Nucleation of superconductivity in a film in a reversing magnetic field

The linearized Ginzburg–Landau operator H = −∂²/∂x² + (−i∂/∂y − A(x))² acts in the continuum strip, with ∂ψ/∂x = 0 at x = 0 and ∂ψ/∂x = −½ψ at x = 3. The field B = A′ is 2 for 0 < x < 1, −1 for 1 < x < 2 and 2 for 2 < x < 3, and A(0) = 0. Enclose E, the bottom of the spectrum.

Bounds are rounded outwards (lower ones down, upper ones up), and the least values of G and the parabolas' minima are rounded down. Gaps come from the printed numbers.

Here A = 2x, −x + 3 and 2x − 3 in turn. For ψ = e^(iky)f(x), the potential for f is (A − k)², with lowest level E(k).

From above, take f = 8 + 2x − x² on 0 < x < 3.
x | ∫f² | ∫f′² | ∫Af² | ∫A²f²
0 to 1 | 376/5 | 4/3 | 1171/15 | 11092/105
1 to 2 | 376/5 | 4/3 | 3427/30 | 18866/105
2 to 3 | 226/5 | 28/3 | 419/5 | 5928/35
The best k is ⟨A⟩ ≈ 1.41155, with energy 0.0613 + 2.3246 − 1.9925 + 0.0639 (the last from the boundary), so E ≤ 0.458.

At k = 1.4, for any continuous F, expanding ∫(f′ + Ff)² ≥ 0 bounds E(k) by the least of G = F′ − F² + (A − 1.4)².
x | F | G | least
0 to 0.25 | −0.52x | 1.44 − 5.6x + 3.7296x² | 0.273
0.25 to 0.5 | −0.16 + 0.12x | 2.0544 − 5.5616x + 3.9856x² | 0.270
0.5 to 0.75 | −0.24 + 0.28x | 2.1824 − 5.4656x + 3.9216x² | 0.278
0.75 to 1 | −0.21 + 0.24x | 2.1559 − 5.4992x + 3.9424x² | 0.249
1 to 1.25 | −0.13 + 0.16x | 2.7031 − 3.1584x + 0.9744x² | 0.277
1.25 to 1.5 | −0.28 + 0.28x | 2.7616 − 3.0432x + 0.9216x² | 0.270
1.5 to 1.75 | −0.28 + 0.28x | 2.7616 − 3.0432x + 0.9216x² | 0.249
1.75 to 2 | −0.28 + 0.28x | 2.7616 − 3.0432x + 0.9216x² | 0.258
2 to 2.25 | −0.52 + 0.4x | 19.4896 − 17.184x + 3.84x² | 0.265
2.25 to 2.5 | −0.52 + 0.4x | 19.4896 − 17.184x + 3.84x² | 0.265
2.5 to 2.75 | 0.18 + 0.12x | 19.4476 − 17.6432x + 3.9856x² | 0.249
2.75 to 3 | 2.38 − 0.68x | 13.0156 − 14.3632x + 3.5376x² | 0.269
The boundary terms have the right sign, as F(0) = 0 ≥ 0 and F(3) = 0.34 ≤ 0.5, so E(1.4) ≥ 0.249, against an uncertified estimate of 0.446.

A ranges from 0 to 3, and beyond those k the potential only rises. In between, E(k) − k² is a minimum of functions linear in k, so it's concave and lies above its chords. Fine step potentials bound E(k) at each node:
k | E(k) ≥ | parabola below E back to the last node (rounded) | its minimum
0 | 1.716 | – | –
1.1 | 0.504 | k² − 2.2018k + 1.7160 | 0.504 at 1.1
1.4 | 0.446 | k² − 2.6933k + 2.2567 | 0.443 at 1.35
1.7 | 0.510 | k² − 2.8867k + 2.5273 | 0.444 at 1.44
3 | 2.219 | k² − 3.3854k + 3.3752 | 0.510 at 1.7
The weakest stretch, 1.1 to 1.4, gives E ≥ 0.443.

Finite elements at k = 1.393 give E ≤ 0.44641. Adding nodes where the bound is weakest, with each E(k) bounded to five places:
nodes | weakest k | lower | gap/max abs(B) | seconds
2 | 1.42 | −0.29 | 0.37 | 0.07
4 | 1.65 | 0.385 | 0.031 | 0.1
7 | 1.39 | 0.44613 | 1.4e-4 | 0.2
8 | 1.38 | 0.44627 | 7.0e-5 | 0.2
With 8 nodes, the parabolas stay above the unrounded upper bound outside [1.34, 1.46], so any minimizing k lies there.

At k = 1.393, ⟨x⟩ ≈ 1.29, ⟨(A − k)²⟩ ≈ 0.306 and E″ ≈ 1.4, and the regions hold 0.3926, 0.4076 and 0.1998 of the state (uncertified).